A waveguide of width 4 with one bulge

x | 0 | 2 | 4 | 5 | 7 | 10 | 12 | 16 | 18 | 22
ceiling | 4 | 2 | 3 | 5 | 7 | 8 | 7 | 4 | 3 | 4
floor | 0 | 0 | 0 | 0 | 0 | 0 | 0 | 0 | 0 | 0

Two hard walls run straight between these heights, and level beyond them. Bound the eigenvalues λₙ of −∇² below the continuum.

Bounds are rounded outwards (lower ones down, upper ones up), and all levels with the potential V are rounded down. Gaps and percentages come from the printed numbers.

The continuum's edge is π²/16 = 0.6168503. A cross-section of width w costs at least V = π²/w², so the lowest level of −f″ + Vf is a lower bound. Trial states f(x) times the local transverse ground state instead see W = V + (π²(a² + ab + b²)/3 + (a − b)²/4)/w², where a and b are the floor's and ceiling's slopes. So every level of −f″ + Wf is an upper bound (Born–Huang).

x | w | a, b | Ww²
0 to 2 | 4 to 2 | 0, −1 | 4π²/3 + 1/4 = 13.41
2 to 4 | 2 to 3 | 0, 1/2 | 13π²/12 + 1/16 = 10.75
4 to 5 | 3 to 5 | 0, 2 | 7π²/3 + 1 = 24.03
5 to 7 | 5 to 7 | 0, 1 | 4π²/3 + 1/4 = 13.41
7 to 10 | 7 to 8 | 0, 1/3 | 28π²/27 + 1/36 = 10.26
10 to 12 | 8 to 7 | 0, −1/2 | 13π²/12 + 1/16 = 10.75
12 to 16 | 7 to 4 | 0, −3/4 | 19π²/16 + 9/64 = 11.86
16 to 18 | 4 to 3 | 0, −1/2 | 13π²/12 + 1/16 = 10.75
18 to 22 | 3 to 4 | 0, 1/4 | 49π²/48 + 1/64 = 10.09

At the energy edge − κ², the solution that decays on the left starts with f′/f = κ. By Sturm, a level lies lower exactly if f has a node or ends with f′/f < −κ. In unit steps, integrate with each step's least V at κ = 0.62, and with its largest W at κ = 0.55. The integration carries unrounded values.

to x | w there | least V | f′/f | largest W | f′/f
1 | 3 | 0.617 | 0.620 | 1.490 | 1.006
2 | 2 | 1.097 | 0.873 | 3.352 | 1.715
3 | 5/2 | 1.579 | 1.129 | 2.689 | 1.548
4 | 3 | 1.097 | 0.958 | 1.721 | 1.216
5 | 5 | 0.395 | 0.582 | 2.670 | 1.518
6 | 6 | 0.274 | 0.396 | 0.536 | 0.714
7 | 7 | 0.201 | 0.260 | 0.372 | 0.454
8 | 22/3 | 0.184 | 0.167 | 0.209 | 0.235
9 | 23/3 | 0.168 | 0.086 | 0.191 | 0.085
10 | 8 | 0.154 | 0.005 | 0.175 | −0.057
11 | 15/2 | 0.154 | −0.075 | 0.191 | −0.197
12 | 7 | 0.175 | −0.144 | 0.219 | −0.370
13 | 25/4 | 0.201 | −0.205 | 0.304 | −0.606
14 | 11/2 | 0.253 | −0.232 | 0.392 | −1.293
15 | 19/4 | 0.326 | −0.182 | 0.526 | node
16 | 4 | 0.437 | 0.012 | 0.741 | –
17 | 7/2 | 0.617 | 0.350 | 0.878 | –
18 | 3 | 0.806 | 0.644 | 1.195 | –
19 | 13/4 | 0.934 | 0.798 | 1.121 | –
20 | 7/2 | 0.806 | 0.766 | 0.955 | –
21 | 15/4 | 0.702 | 0.705 | 0.824 | –
22 | 4 | 0.617 | 0.643 | 0.718 | –

The first ends above −0.62 with no node, so no level is below 0.2324. The second has a node, so λ₁ ≤ 0.3144. These and finer steps give these levels, where with V only the first is a bound:

step | levels with V | with W
1 | 0.2401, 0.4325 | 0.3051, 0.5862
1/4 | 0.2520, 0.4600 | 0.2881, 0.5463
1/32 | 0.2559, 0.4690 | 0.2837, 0.5361

Cutting off a lead 1.5 widths down with a Robin wall of coefficient κ leaves a tail that costs at least its threshold minus κ². So λₙ is at least the smaller of that and the cut region's n-th level, which finite elements bound by Lehmann–Goerisch. The same functions, with tails that decay at the rate κ, give upper bounds. Binding is the edge minus the upper bound.

n | κ | lower | upper | binding/edge | gap/binding
1 | 0.5822 | 0.277757 | 0.277758 | 55.0% | 0.00029%
2 | 0.3104 | 0.520439 | 0.520443 | 15.6% | 0.0041%

Neumann cuts at x = 0 and 22 leave level 3 at or above 0.7414, so exactly two levels lie below the edge. Of the binding energies of the first two, in steps of 1/32, V gives 106% and 153%, and W gives 98% and 84%.